Stability against breakup of charges (+2, +2, −1, −3) of masses (10, 1, 1, 1) in a plane

Four point charges move in a continuous plane, with H = Σ pᵢ²/2mᵢ + Σᵢ<ⱼ qᵢqⱼ/rᵢⱼ and ħ = 1. Particles 1 to 4 have charges +2, +2, −1, −3 and masses 10, 1, 1, 1. E is the bottom of the spectrum, at zero total momentum. Labels such as 13 name groups of particles. Is there a bound state, and by how much?

All bounds are rounded outwards (lower ones down, upper ones up). Percentages come from the printed numbers and, except the first trial function's, are rounded down.

By the HVZ theorem the continuum starts at the lowest breakup into two fragments. A trial energy proves binding only against lower bounds on those. A fragment with no attraction counts as 0, and a pair with attraction −g/r and ν = 1/mᵢ + 1/mⱼ has −2g²/ν. Triples are bounded below by a verified local energy (Barta) or by their pairs. Upper bounds come from Gaussians or from their own breakups. Rounded outwards:
13: g = 2, ν = 1.1, energy [−7.273, −7.272]
14: g = 6, ν = 1.1, energy [−65.455, −65.454]
23: g = 2, ν = 2, energy −4
24: g = 6, ν = 2, energy −36
123: [−7.287, −7.272], not shown to be below its pair 13
124: [−74.943, −74.626], at least 14% below its pair 14
134: [−65.561, −65.454], not shown to be below its pair 14
234: [−36.056, −36.000], not shown to be below its pair 24

The breakups are:
fragments | their charges | energy
124 + 3 | +1, −1 | [−74.943, −74.626]
14 + 23 | −1, +1 | [−69.455, −69.454]
134 + 2 | −2, +2 | [−65.561, −65.454]
13 + 24 | +1, −1 | [−43.273, −43.272]
234 + 1 | −2, +2 | [−36.056, −36.000]
123 + 4 | +3, −3 | [−7.287, −7.272]
12 + 34 | +4, −4 | 0
The lowest is 124 + 3. If the lowest breakup has oppositely charged fragments, their 1/r tail binds them. Here every breakup is of that type. So the system is bound whatever a trial function gives.

A first trial function is exp(−Σ aᵢⱼrᵢⱼ²), with a₁₃ = 0.52, a₁₄ = 46, a₂₃ = 0.93, a₂₄ = 1.6 and the rest zero. Its kinetic energy is Σaν ≈ (0.52 × 1.1 + 46 × 1.1 + 0.93 × 2 + 1.6 × 2) ≈ 56.2. Each ⟨1/r⟩ is √(2π/Ω), where Ω is the pair's resistance in a network of conductances aᵢⱼ: Ω₁₂ = 0.5320, Ω₁₃ = 0.9085, Ω₁₄ = 0.02161, Ω₂₃ = 0.7581, Ω₂₄ = 0.5178, Ω₃₄ = 0.9072. The potential energy is 4 × 3.437 − 2 × 2.630 − 6 × 17.05 − 2 × 2.879 − 6 × 3.483 + 3 × 2.632 ≈ −112.6. The total, about −56.4, is 25% short of −74.943.

Sums of such Gaussians, with every aᵢⱼ locally optimized as a random search adds terms, under a growing cap on their widths, give in ball arithmetic the upper bounds U. Margins are relative, and rounded down.
Gaussians | U | margin below −74.943 | below −74.626 (no proof) | seconds
1 | −57.5 | −23.3% | −23.0% | 0.03
3 | −70.6 | −5.80% | −5.40% | 0.1
8 | −75.1 | 0.209% | 0.635% | 0.3
20 | −76.271 | 1.77% | 2.20% | 1.1
60 | −76.611 | 2.22% | 2.65% | 2.9
200 | −76.651 | 2.27% | 2.71% | 12

U first passes −74.943 with eight Gaussians. The system is bound, by at least 1.70. A separate splitting of H into triples gives E ≥ −79.59, so the binding energy is at most 4.97.

In the last trial state (⟨1/r⟩ is rounded so as to raise the energy, and ⟨r⟩ is uncertified):
pairs | qᵢqⱼ | ⟨1/r⟩ | ⟨r⟩ | ⟨r⟩ of the pair alone
12 | +4 | 6.1919 | 0.264 | –
13 | −2 | 3.2677 | 0.563 | 0.275
14 | −6 | 20.954 | 0.0971 | 0.0917
23 | −2 | 3.4884 | 0.566 | 0.500
24 | −6 | 7.9624 | 0.257 | 0.167
34 | +3 | 2.9819 | 0.573 | –